Testing second-order perturbation theory for a particle on the 3-sphere

(a) A particle on the unit 3-sphere has H = −∇² + V with V = −(1/2) cos θ + 6 cos²θ (ħ²/2m = 1), where θ is the angle from a pole. E₀ is its lowest energy. Let C be the energy through second order in P = V. First order is too high and the second-order term is negative, which suggests E₀ ≥ C. Prove or refute this.
(b) As in (a), with V = −3 cos θ + 6 cos²θ.

Bounds are rounded outwards (lower ones down, upper ones up), energy variances are rounded up, and in the proof C is rounded towards E₀. Gaps and percentages come from the rounded numbers as printed.

(a) The ground state has no node, so work among functions of θ alone. Here ∇²ψ = ψ″ + 2ψ′ cot θ, with weight sin²θ. With c = cos θ ∈ [−1, 1], V = 6c² − c/2.

Without P = 6c² − c/2 the state is φ = 1, at energy 0. Averaging over the normalized measure, ⟨cⁿ⁺²⟩/⟨cⁿ⟩ = (n + 1)/(n + 4) and odd moments vanish, so ⟨c²⟩ = 1/4 and ⟨c⁴⟩ = 1/8. Then the first order is ⟨6c² − c/2⟩ = 3/2. The correction gφ solves −∇²g = −6c² + c/2 + 3/2, and matching powers gives g = c/6 − 3c²/4. The second order is
  ⟨g(P − 3/2)⟩ = ⟨−9c⁴/2 + 11c³/8 + 25c²/24 − c/4⟩ = −9/16 + 25/96 = −29/96
so C = 3/2 − 29/96 = 115/96 < 1.1980.

Let E₁ be the next level in this sector. Without V, level n is n(n + 2). Since
  V + 1/96 = 6c² − c/2 + 1/96 = 6(c − 1/24)² ≥ 0
min–max gives E₁ ≥ 3 − 1/96 = 287/96 > 23/8. If E₁ ≥ ρ, then (H − E₀)(H − ρ) ≥ 0, so a state of mean energy η < ρ and variance σ² gives Temple's bounds η − σ²/(ρ − η) ≤ E₀ ≤ η.

For ψ = 1 − c²/2, (H − 1)ψ = −3c⁴ + c³/4 + 5c²/2 − c/2. Averaging over the normalized measure, ⟨cⁿ⁺²⟩/⟨cⁿ⟩ = (n + 1)/(n + 4) and odd moments vanish, so ⟨c²⟩ = 1/4, ⟨c⁴⟩ = 1/8, ⟨c⁶⟩ = 5/64 and ⟨c⁸⟩ = 7/128. Then
  ‖ψ‖² = ⟨c⁴/4 − c² + 1⟩ = 1/32 − 1/4 + 1 = 25/32
  (ψ, (H − 1)ψ) = ⟨3c⁶/2 − c⁵/8 − 17c⁴/4 + c³/2 + 5c²/2 − c/2⟩ = 15/128 − 17/32 + 5/8 = 27/128
  ‖(H − 1)ψ‖² = ⟨9c⁸ − 3c⁷/2 − 239c⁶/16 + 17c⁵/4 + 6c⁴ − 5c³/2 + c²/4⟩ = 63/128 − 1195/1024 + 3/4 + 1/16 = 141/1024
so η = 1 + (27/128)/(25/32) = 127/100 and σ² = (141/1024)/(25/32) − (27/100)² < 0.104. Thus E₀ ≥ 127/100 − 0.104/(23/8 − 127/100) = 38687/32100 > 1.2052. That exceeds C, so the claim is true here.

So 1.2052 ≤ E₀ ≤ 1.2700, a gap of 5.1% of the zero-point energy (1.27). Numerically (uncertified) E₀ ≈ 1.25690. On the same scale the lower bound misses it by 4.1%, and the upper by 1.0%. C ≈ 1.19792 lies below the numerical E₀ by 4.6% of that scale.

(b) With c = cos θ ∈ [−1, 1], V = 6c² − 3c.

Without P = 6c² − 3c the state is φ = 1, at energy 0. Averaging over the normalized measure, ⟨cⁿ⁺²⟩/⟨cⁿ⟩ = (n + 1)/(n + 4) and odd moments vanish, so ⟨c²⟩ = 1/4 and ⟨c⁴⟩ = 1/8. Then the first order is ⟨6c² − 3c⟩ = 3/2. The correction gφ solves −∇²g = −6c² + 3c + 3/2, and matching powers gives g = c − 3c²/4. The second order is
  ⟨g(P − 3/2)⟩ = ⟨−9c⁴/2 + 33c³/4 − 15c²/8 − 3c/2⟩ = −9/16 − 15/32 = −33/32
so C = 3/2 − 33/32 = 15/32 < 0.469.

For real W(θ), integrating ‖ψ′ + Wψ‖² by parts gives H = A†A + U, with A = d/dθ + W and U = V + div W − W², where div W = W′ + 2W cot θ. As A†A ≥ 0, E₀ ≥ inf U, and a number lies under U if the difference can be written with no negative term. With W = (bc + a) sin θ, U = b²c⁴ + 2abc³ + (a² − b² + 4b + 6)c² + (−2ab + 3a − 3)c − a² − b, and inf U is largest near a = 0.579 and b = −1.21. For W = (3/5 − 5c/4) sin θ,
  div W = −5c² + 9c/5 + 5/4 and W² = −25c⁴/16 + 3c³/2 + 481c²/400 − 3c/2 + 9/25
  U = 25c⁴/16 − 3c³/2 − 81c²/400 + 3c/10 + 89/100
  U − 33/40 = (25/16)(c² − 12c/25 − 1/5)² + c²/16 + 1/400 ≥ 0
so E₀ ≥ 33/40 = 0.825. That exceeds C, so the claim is true here.

Upper bound. The mean energy of any trial state is at least E₀. Take ψ = 1 + c/2, so that ψ′ = −(1/2) sin θ. Averaging over the normalized measure, ⟨cⁿ⁺²⟩/⟨cⁿ⟩ = (n + 1)/(n + 4) and odd moments vanish, so ⟨c²⟩ = 1/4 and ⟨c⁴⟩ = 1/8. Then
  norm = ⟨c²/4 + c + 1⟩ = 1/16 + 1 = 17/16
  kinetic = ⟨−c²/4 + 1/4⟩ = −1/16 + 1/4 = 3/16
  potential = ⟨3c⁴/2 + 21c³/4 + 3c² − 3c⟩ = 3/16 + 3/4 = 15/16
and E₀ ≤ (3/16 + 15/16)/(17/16) = 18/17 < 1.059.

A more flexible state does better. Take ψ = 1 + 2c/5 − 2c²/5, so that ψ′ = (4c/5 − 2/5) sin θ. With ⟨c⁶⟩ = 5/64 as well,
  norm = ⟨4c⁴/25 − 8c³/25 − 16c²/25 + 4c/5 + 1⟩ = 1/50 − 4/25 + 1 = 43/50
  kinetic = ⟨−16c⁴/25 + 16c³/25 + 12c²/25 − 16c/25 + 4/25⟩ = −2/25 + 3/25 + 4/25 = 1/5
  potential = ⟨24c⁶/25 − 12c⁵/5 − 72c⁴/25 + 168c³/25 + 18c²/5 − 3c⟩ = 3/40 − 9/25 + 9/10 = 123/200
and E₀ ≤ (1/5 + 123/200)/(43/50) = 163/172 < 0.948.

So 0.825 ≤ E₀ ≤ 0.948, a gap of 9.5% of the zero-point energy (1.30). Numerically (uncertified) E₀ ≈ 0.9215. On the same scale the lower bound misses it by 7.4%, and the upper bounds 1.059 and 0.948 by 11% and 2.0%. C ≈ 0.4688 lies below the numerical E₀ by 35% of that scale.